Rydberg blockade on an elongated hexagonal pyramid, at detuning Δ = 1.5

Among 13 atoms, the blockaded pairs are the path 1–2–…–6, the path 7–8–…–12, 1–6, 1–7, 1–13, 2–8, 2–13, 3–9, 3–13, 4–10, 4–13, 5–11, 5–13, 6–12, 6–13, 7–12. No such pair may be doubly excited. In units of half the Rabi frequency, H = −Σ σˣᵢ − Δk on the allowed configurations, where k counts excited atoms and Δ = 1.5. Bound the lowest energy E₀.

Bounds, including those on Hψ/ψ, ⟨k⟩ and the cliques' levels, are rounded outwards (lower ones down, upper ones up) unless marked ≈. Widths come from the printed bounds.

Keeping the blockade only inside the cliques {1,2,13}, {3,4}, {5,6}, {7,8}, {9,10}, {11,12} enlarges the space, which can only lower the energy. Each clique is then a superatom whose drive grows as √size, with lowest level −(1.5 + √(2.25 + 4×3))/2 > −2.638 and −(1.5 + √(2.25 + 4×2))/2 > −2.351, so E₀ ≥ −2.638 − 5×2.351 = −14.393.

Off-diagonal elements are ≤ 0, so E₀ ≥ min Hψ/ψ for any ψ > 0 (Barta). The N(k) configurations with k excitations leave at most F(k) atoms free to be excited. Take ψ = 1.1ᵏ. Then Hψ/ψ (last column) is lowest for an excited set that leaves the most free:
k | N | such a set | its free atoms | F | −k/1.1 − 1.5k − 1.1F ≥
0 | 1 | {} | {1…13} | 13 | −14.3
1 | 13 | {7} | {2…6,9,10,11,13} | 9 | −12.31
2 | 54 | {1,8} | {3,4,5,10,11,12} | 6 | −11.42
3 | 85 | {1,3,8} | {5,10,11,12} | 4 | −11.63
4 | 50 | {1,3,5,8} | {10,12} | 2 | −11.84
5 | 12 | {1,3,5,8,10} | {12} | 1 | −13.15
6 | 2 | {1,3,5,8,10,12} | {} | 0 | −14.46
So this ψ gives E₀ ≥ −14.46. From above, ψ = 2.6ᵏ weights the rows by N×6.76ᵏ ≈ 1, 87.9, 2468, 26,258, 104,414, 169,401, 190,858. The unrounded weights give ⟨k⟩ ≥ 5.053, so E₀ ≤ −(1.5 + 2/2.6)⟨k⟩ ≤ −11.46.

Now let ψ be any function of k. Barta gives E₀ ≥ −12.31 if every ratio r(k) = ψ(k+1)/ψ(k) has F(k)r(k) ≤ 12.31 − 1.5k − k/r(k−1). Rounding each down:
  r(0) = 12.31/13 → 0.946
  r(1) = (12.31 − 1.5 − 1/0.946)/9 → 1.083
  r(2) = (12.31 − 3 − 2/1.083)/6 → 1.243
  r(3) = (12.31 − 4.5 − 3/1.243)/4 → 1.349
  r(4) = (12.31 − 6 − 4/1.349)/2 → 1.672
  r(5) = (12.31 − 7.5 − 5/1.672)/1 → 1.819
and finally 12.31 − 9 − 6/1.819 ≈ 0.011 ≥ 0. This is a tridiagonal eigenproblem with squared off-diagonals (k+1)F(k) = 13, 18, 18, 16, 10, 6. Rayleigh's upper bound replaces F(k) by its mean (k+1)N(k+1)/N(k), giving 13, 2²×54/13 ≈ 16.6, 3²×85/54 ≈ 14.2, 4²×50/85 ≈ 9.41, 5²×12/50 ≈ 6.00, 6²×2/12 ≈ 6.00.

Or each excited atom brings its own factor:
atoms | neighbours | factor | true occupation ≈
7…12 | 7: {1,8,12} | 1.17 | 0.40
1…6 | 1: {2,6,7,13} | 1.16 | 0.40
13 | 13: {1…6} | 0.18 | 0.001
Of the 217 configurations, none is worse than the first of these three:
  none excited, all free: −6×1.16 − 6×1.17 − 0.18 ≥ −14.160
  {2,4,6,7,9,11} excited, none free: −9 − 3/1.16 − 3/1.17 ≥ −14.151
  {7,9,11,13} excited, none free: −6 − 3/1.17 − 1/0.18 ≥ −14.120
So E₀ ≥ −14.160, against −14.46 with one factor.

Barta's and Rayleigh's bounds, each optimized separately, with parameters counted after symmetry and widths relative to the 3.018 that driving provably gains below −9:
  ψ(k), from the two tridiagonal eigenvalues (6 parameters): [−12.3072, −11.5312], 26%
  a factor per excited atom (3 parameters): [−14.1527, −11.5212], 87%
  × a function of k (8 parameters): [−12.2993, −11.5837], 24%
  × a factor per free atom (11 parameters): [−12.1151, −11.9409], 5.8%
  × second-neighbour pair factors (16 parameters): [−12.0761, −11.9684], 3.6%
  eigenvector (all 217 configurations): [−12.0181, −12.0180]

With 16 parameters, the ψ found by minimizing ⟨H⟩ has min Hψ/ψ ≈ −17.84, while Barta's best ψ has ⟨H⟩ ≈ −11.81.

Elsewhere ψ(k) gives [−2.72, −2.64] at Δ = −4, [−7.29, −6.55] at Δ = 0, [−14.64, −14.11] at Δ = 2 and [−120.30, −120.29] at Δ = 20. For large Δ the ends approach −6Δ − 6/Δ and −6Δ − 6.00/Δ.